7 repelling beads joined by 11 springs

Classical beads a to g move in a plane. Each of the springs ab, ae, bc, bd, be, bg, cd, de, df, ef, fg has the energy r²/2, and each of the 21 pairs of beads adds 1/r, r being their distance. Springs can cross. Enclose the lowest energy E₀.

Bounds are rounded outwards (lower ones down, upper ones up), the best c down, and energies in other dimensions up. Unless stated otherwise, gaps come from the printed bounds.

For any w > 0, 1/r ≥ m(w) − wr²/2 with m = (3/2)w^(1/3), and equality at w = 1/r³. Giving each pair a weight w leaves Σ m(w) plus a quadratic form in the positions, with the matrix Ω = L − L(w), where L is the springs' graph Laplacian and L(w) that of the weights. So Ω ⪰ 0 proves E₀ ≥ Σ m(w).

Equal weights. The degrees are 2, 5, 2, 4, 4, 3, 2, and det(λ − L) = λ(λ² − 6λ + 7)(λ² − 7λ + 9)(λ² − 9λ + 17). Its lowest nonzero root, 1.5858, must cover the eigenvalue 7w of L(w), so w = 0.2265 (rounded down) and E₀ ≥ 19.20.

Paths. There are 11, 10 pairs at graph distances D = 1, 2. Try w = c/D³. By Cauchy–Schwarz a pair's r² is at most D times the sum of r² along a shortest path, so it loads each spring there by c/D², shared equally among such paths. The loads, divided by c, are
bg: 1 + (10/3)/4 = 1.8333
ab bc: 1 + (5/2)/4 = 1.625
df ef: 1 + (11/6)/4 = 1.4583
ae cd: 1 + (3/2)/4 = 1.375
bd be fg: 1 + (4/3)/4 = 1.3333
de: 1 + 1/4 = 1.25
Loads up to 1 keep Ω ⪰ 0, so c ≈ 0.5455. The unrounded c gives m ≈ 1.2256, 0.6128 and E₀ ≥ 19.60. Testing Ω directly allows c = 0.7008, for 21.31.

Free weights. E is convex in the Gram matrix of the beads, so its minimum in 6 dimensions is easy to find, and its unrounded distances give the best w, here rounded down.
pairs | D | r | w | m | r in 2D
ab bc | 1 | 1.222 | 0.548 | 1.2275 | 1.10–1.21
ae cd | 1 | 1.129 | 0.695 | 1.3287 | 1.11–1.20
bd be | 1 | 1.051 | 0.86 | 1.4265 | 0.78–1.00
bg | 1 | 1.345 | 0.41 | 1.1143 | 1.81
de | 1 | 1.087 | 0.779 | 1.3802 | 1.15
df ef | 1 | 1.161 | 0.639 | 1.2920 | 1.14–1.17
fg | 1 | 1.152 | 0.653 | 1.3014 | 1.00
ac | 2 | 2.179 | 0.0967 | 0.6885 | 2.20
ad ce | 2 | 1.908 | 0.143 | 0.7844 | 1.87–2.06
af cf | 2 | 2.160 | 0.0992 | 0.6944 | 2.24–2.37
ag cg | 2 | 2.185 | 0.0958 | 0.6864 | 1.99–2.79
bf | 2 | 1.500 | 0.296 | 0.9997 | 1.67
dg eg | 2 | 1.700 | 0.203 | 0.8816 | 1.04–1.82
Ω has the diagonal 0.322, 1.478, 0.322, 0.681, 0.681, 0.575, 0.339, and exact elimination finds only the positive pivots 0.322, 0.844, 0.175, 0.008, 0.005, 0.003. So E₀ ≥ 22.12. Weights of 14 digits (<0.01 s) give 22.13, and with the best of 150 descents in 2D,
22.13 ≤ E₀ ≤ 22.84.

Relative to the upper bound, the gap is 16% with equal weights, 14% with paths, 6.7% with the best c and 3.1% with free weights. The relaxed optimum spans 3 dimensions (numerically), with Σx² = 3.33, 2.96, 1.38 along its principal axes. The trial has Σx² = 4.86, 3.34. Of the gap, from unrounded values, 20.8% is the quadratic form Ω, and the tangents lose 79.2%, led by the rows of dg (27.6%), bd (17.8%) and bg (16.0%). The best energies found in 1D (27.50) and in 3D (22.14) obey the same bound.